Stability against breakup of charges (−1, +1, +2, −1, −1) of masses (5, 3, 2, 1, 1)

Five point charges move in continuous three-dimensional space, with H = Σ pᵢ²/2mᵢ + Σᵢ<ⱼ qᵢqⱼ/rᵢⱼ and ħ = 1. Particles 1 to 5 have charges −1, +1, +2, −1, −1 and masses 5, 3, 2, 1, 1. E is the bottom of the spectrum, at zero total momentum, with identical particles symmetric in space. Labels such as 12 name groups of particles. Is there a bound state, and by how much?

All bounds are rounded outwards (lower ones down, upper ones up), with T and the required −V rounded up. Percentages come from the printed numbers and, except the first trial function's, are rounded down.

By the HVZ theorem the continuum starts at the lowest breakup into two fragments. A trial energy proves binding only against lower bounds on those. A fragment with no attraction counts as 0, and a pair with attraction −g/r and ν = 1/mᵢ + 1/mⱼ has −g²/(2ν). Triples are bounded below by a verified local energy (Barta) or by their pairs, and quadruples by a splitting into triples. Upper bounds come from Gaussians or from their own breakups. Rounded outwards:
12: g = 1, ν = 8/15, energy −0.9375
13: g = 2, ν = 0.7, energy [−2.8572, −2.8571]
24, 25: g = 1, ν = 4/3, energy −0.375
34, 35: g = 2, ν = 1.5, energy [−1.3334, −1.3333]
123: [−2.8640, −2.8571], not shown to be below its pair 13
124, 125: [−0.9391, −0.9375], not shown to be below its pair 12
134, 135: [−3.3210, −3.3124], at least 15% below its pair 13
234, 235: [−1.3349, −1.3333], not shown to be below its pair 34
245: [−0.3950, −0.3921], at least 4.5% below its pair 24
345: [−1.9376, −1.9343], at least 45% below its pair 34
1234, 1235: [−3.4303, −3.3190]
1245: [−0.9391, −0.9375]
1345: [−3.4188, −3.3365]
2345: [−2.0236, −1.9352]

The breakups, up to symmetry, are:
fragments | their charges | energy
134 + 25 | 0, 0 | [−3.6960, −3.6874]
1345 + 2 | −1, +1 | [−3.4188, −3.3365]
1234 + 5 | +1, −1 | [−3.4303, −3.3190]
245 + 13 | −1, +1 | [−3.2522, −3.2492]
345 + 12 | 0, 0 | [−2.8751, −2.8718]
123 + 45 | +2, −2 | [−2.8640, −2.8571]
124 + 35 | −1, +1 | [−2.2725, −2.2708]
2345 + 1 | +1, −1 | [−2.0236, −1.9352]
234 + 15 | +2, −2 | [−1.3349, −1.3333]
1245 + 3 | −2, +2 | [−0.9391, −0.9375]
145 + 23 | −3, +3 | 0
The lowest is 134 + 25.

A first trial function is exp(−Σ aᵢⱼrᵢⱼ²), with a₁₂ = 0.025, a₁₃ = 2.3, a₂₄ = a₂₅ = 0.074, a₃₄ = a₃₅ = 0.059 and the rest zero. Its kinetic energy is (3/2)Σaν ≈ (3/2)(0.025 × 8/15 + 2.3 × 0.7 + 2 × 0.074 × 4/3 + 2 × 0.059 × 1.5) ≈ 3.00. Each ⟨1/r⟩ is √(8/(πΩ)), where Ω is the pair's resistance in a network of conductances aᵢⱼ: Ω₁₂ = 11.26, Ω₁₃ = 0.4314, Ω₁₄ = Ω₁₅ = 11.24, Ω₂₃ = 11.06, Ω₂₄ = Ω₂₅ = 9.696, Ω₃₄ = Ω₃₅ = 10.94, Ω₄₅ = 15.04. The potential energy is −0.4756 − 2 × 2.430 + 2 × 0.4760 + 2 × 0.4798 − 2 × 0.5125 − 4 × 0.4825 + 0.4115 ≈ −5.97. The total, about −2.97, is 20% short of −3.6960.

Sums of such Gaussians, symmetrized and with every aᵢⱼ locally optimized as a random search adds terms, under a growing cap on their widths, give in ball arithmetic the upper bounds U. Margins are relative, and rounded down.
Gaussians | U | margin below −3.6960 | below −3.6874 (no proof) | seconds
1 | −3.10 | −16.2% | −16.0% | 0.03
4 | −3.58 | −3.14% | −2.92% | 0.1
12 | −3.69 | −0.163% | 0.0705% | 0.6
35 | −3.7357 | 1.07% | 1.30% | 1.8
100 | −3.7451 | 1.32% | 1.56% | 5.8
300 | −3.7470 | 1.37% | 1.61% | 28

U first passes −3.6960 with 35 Gaussians. The system is bound, by at least 0.0510. A separate splitting of H into triples gives E ≥ −4.311, so the binding energy is at most 0.624.

In the last trial state (⟨1/r⟩ is rounded so as to raise the energy, and ⟨r⟩ is uncertified):
pairs | qᵢqⱼ | ⟨1/r⟩ | ⟨r⟩ | ⟨r⟩ of the pair alone
12 | −1 | 0.50338 | 2.62 | 0.800
13 | −2 | 2.7804 | 0.547 | 0.525
14, 15 | +1 | 0.66464 | 2.21 | –
23 | +2 | 0.47455 | 2.65 | –
24, 25 | −1 | 0.62009 | 2.42 | 2.00
34, 35 | −2 | 0.72275 | 2.20 | 1.13
45 | +1 | 0.42316 | 3.10 | –
Its potential energy is thus V ≤ −7.4938, and its kinetic energy is found to be T ≤ 4.0092/m₁ + 0.36022/m₂ + 4.1261/m₃ + 0.38105/m₄ + 0.38105/m₅. For other masses the same state, best dilated, gives E ≤ −V²/(4T). That proves binding if it's below each breakup whose fragments don't have opposite charges, since a 1/r tail binds any that do. For a fragment of three or more, lighter particles keep the lower bound, and ones f times as heavy at worst multiply it by f. For example:
change | T | E ≤ | those breakups ≥ | verdict
m₁ × 0.8 | 3.9476 | −3.556 | −3.696 (134 + 25) | undecided
m₁ × 1.25 | 3.5867 | −3.914 | −4.527 (134 + 25) | undecided
m₂ × 0.8 | 3.7771 | −3.716 | −3.674 (134 + 25) | bound
m₂ × 1.25 | 3.7231 | −3.770 | −3.716 (134 + 25) | bound
m₃ × 0.8 | 4.2629 | −3.293 | −3.696 (134 + 25) | undecided
m₃ × 1.25 | 3.3345 | −4.210 | −4.527 (134 + 25) | undecided
m₄ × 0.8 | 3.8424 | −3.653 | −3.696 (134 + 25) | undecided
m₄ × 1.25 | 3.6709 | −3.824 | −4.527 (134 + 25) | undecided
m₄ and m₅ × 0.8 | 3.9376 | −3.565 | −3.637 (134 + 25) | undecided
m₄ and m₅ × 1.25 | 3.5947 | −3.905 | −4.593 (134 + 25) | undecided
At the original masses it's enough that −V ≥ 7.4430 > √(4 × 3.7471 × 3.6960). The repulsions add up to at most 2.702 and can only raise thresholds, so they could all be 1.8% stronger.